Bounds on the spin states of a tetrahedral d⁵ complex

The cluster has eight orbitals and 11 electrons, with model parameters in eV:
- ion A: orbitals xz, yz, xy, z² and x²−y² at ε = −13.2, with xz, yz and xy raised by 1.5; U = 4, J = 0.6
- ligand L: orbitals xz, yz and xy at ε = 0; no interaction
Each atom has Σ εᵢnᵢ + U Σ nᵢ↑nᵢ↓, plus Kanamori's (U − 5J/2)nᵢnⱼ − 2J Sᵢ·Sⱼ + J(c†ᵢ↑c†ᵢ↓cⱼ↓cⱼ↑ + h.c.) for each pair of its orbitals. The hopping −t Σσ (c†ᵢσ cⱼσ + h.c.) has t = 1.5 for A(xz)–L(xz), A(yz)–L(yz) and A(xy)–L(xy). Ligand orbitals are named after the d orbitals whose symmetry they share.

E(S) is this finite model's lowest energy with total spin S, measured from −39.5 eV, the rounded minimum without hopping. Which spin is lowest, and how much of the Hilbert space does a proof need?

Bounds are rounded outwards (lower ones down, upper ones up, after a tiny safety margin that can shift even round values). Unless stated otherwise, differences and percentages come from the printed numbers, and those marked ≤ are rounded up.

Write n(s) for an atom with n electrons and spin s. The atomic multiplets used below are
- A: 5(5/2) at −39.5; 5(3/2) at −37.516; 5(1/2) at −36.834; 6(2) at −37.5 and −36; 6(1) at −36.190, −35.1 and −34.170; 6(0) at −34.990; 7(3/2) at −33.3 and −31.8; 7(1/2) at −31.5
- L: 0 for any filling

Sort the states of spin S into classes by the multiplet on each atom. If a state's parts have lengths xₖ, then ⟨H⟩ ≥ Σ fₖxₖ² − 2Σ τₖₗxₖxₗ, where fₖ is class k's atomic energy and τₖₗ, for l < k, is the norm of the hopping between two classes. So this comparison matrix's lowest eigenvalue bounds E(S) from below. H also conserves the parity of the electron count in each of {A(xz), L(xz)}, {A(yz), L(yz)}, {A(xy), L(xy)}, A(z²) and A(x²−y²), so each parity sector can have its own matrix, and E(S) is at least the least of their bounds. Numerically a lowest state lies in (odd, even, even, even, even) for S = 1/2, (odd, even, odd, odd, even) for S = 3/2 and (odd, odd, odd, odd, odd) for S = 5/2. There the matrix has 33 classes for S = 1/2, 15 classes for S = 3/2 and four classes for S = 5/2, of which the table lists the main ones.

class | A L | f | τ to earlier rows, S = 1/2 | τ to earlier rows, S = 3/2 | τ to earlier rows, S = 5/2 | x² at the bound, S = 5/2 | true weight
1 | 5(5/2) 6(0) | 0 | no such state | no such state | – | 0.710 | 0.710
2 | 5(3/2) 6(0) | 1.984 | no such state | – | no such state | – | –
3 | 6(2) 5(1/2) | 2 | no such state | 1.65 to 2 | no such state | – | –
4 | 5(1/2) 6(0) | 2.666 | – | no such state | no such state | – | –
5 | 6(1) 5(1/2) | 3.31 | 2.55 to 4 | no such state | no such state | – | –
6 | 6(2) 5(1/2) | 3.5 | no such state | no such state | 2.60 to 1 | 0.267 | 0.267
7 | 6(1) 5(1/2) | 4.4 | no such state | 1.95 to 2 | no such state | – | –
8 | 6(0) 5(1/2) | 4.51 | 1.90 to 4 | no such state | no such state | – | –
9 | 6(1) 5(1/2) | 5.33 | no such state | 1.53 to 2 | no such state | – | –
10 | 7(3/2) 4(1) | 6.2 | 2.39 to 5 | no such state | no such state | – | –
11 | 7(3/2) 4(0) | 7.7 | no such state | 2.37 to 3, 1.50 to 7, 1.24 to 9 | no such state | – | –
12 | 7(3/2) 4(1) | 7.7 | no such state | 1.30 to 3, 1.68 to 7, 0.923 to 9 | no such state | – | –
13 | 7(1/2) 4(0) | 8 | 2.00 to 5, 1.72 to 8 | no such state | no such state | – | –
14 | 7(1/2) 4(1) | 8 | 0.896 to 5, 2.69 to 8 | no such state | no such state | – | –
the rest | … | … | … | … | … | 0.023 | 0.023

With their entries unrounded, the whole matrices' lowest eigenvalues are at least −1.8643, −1.4496 and −1.5949. Next, keep all states below a cut in f. Alone they give an upper bound. Keeping their coupling to the rest, whose own block is replaced by floors from its comparison matrix, gives a lower bound. For S = 5/2 the cuts keep 1, 7, 16, 46 and 55 of 56 states. The last row is a verified diagonalization, and the others took 3.9 s in all.

method | E(1/2) | E(3/2) | E(5/2)
classes by charge alone | ≥ −1.855 | ≥ −2.054 | ≥ −2.199
classes by multiplet | ≥ −2.082 | ≥ −1.560 | ≥ −1.595
classes by multiplet and parity | ≥ −1.865 | ≥ −1.450 | ≥ −1.595
cut at 1 eV | ≥ −1.865 | ≥ −1.450 | [−1.595, 0.001]
cut at 3 eV | [−1.865, 2.666] | [−1.450, 0.346] | [−1.595, 0.001]
cut at 6 eV | [−1.865, −0.131] | [−1.431, −0.374] | [−1.595, −1.382]
cut at 10 eV | [−1.387, −1.130] | [−1.128, −1.016] | [−1.595, −1.587]
cut at 16 eV | [−1.309, −1.289] | [−1.092, −1.087] | [−1.595, −1.587]
all states | [−1.3056, −1.3055] | [−1.0918, −1.0917] | [−1.5949, −1.5948]

For S = 5/2 the multiplet bound in the sector shown is tight to 10⁻⁶ eV before rounding. Finer classes needn't help: for S = 1/2, splitting the charge classes by multiplet lowers the bound. The ground state is a sextet, and the doublet is 289.2 to 289.4 meV higher. Given its upper bound, the rows down to the cut at 10 eV already exclude the other spins shown. Comparing the bounds by multiplet and parity with each other would wrongly favour S = 1/2.

With every hopping scaled, the bound by multiplet and parity and a numerical eigenvector give these brackets.

factor | E(1/2) | E(3/2) | E(5/2) | width/|E(5/2)|
0.25 | [2.119, 2.134] | [1.4635, 1.4718] | [−0.11857, −0.11856] | ≤0.01%
0.5 | [1.051, 1.155] | [0.696, 0.758] | [−0.45383, −0.45382] | ≤0.01%
1.5 | [−5.403, −4.142] | [−4.130, −3.301] | [−3.11933, −3.11932] | ≤0.01%
2 | [−9.270, −7.206] | [−7.103, −5.726] | [−4.86058, −4.86057] | ≤0.01%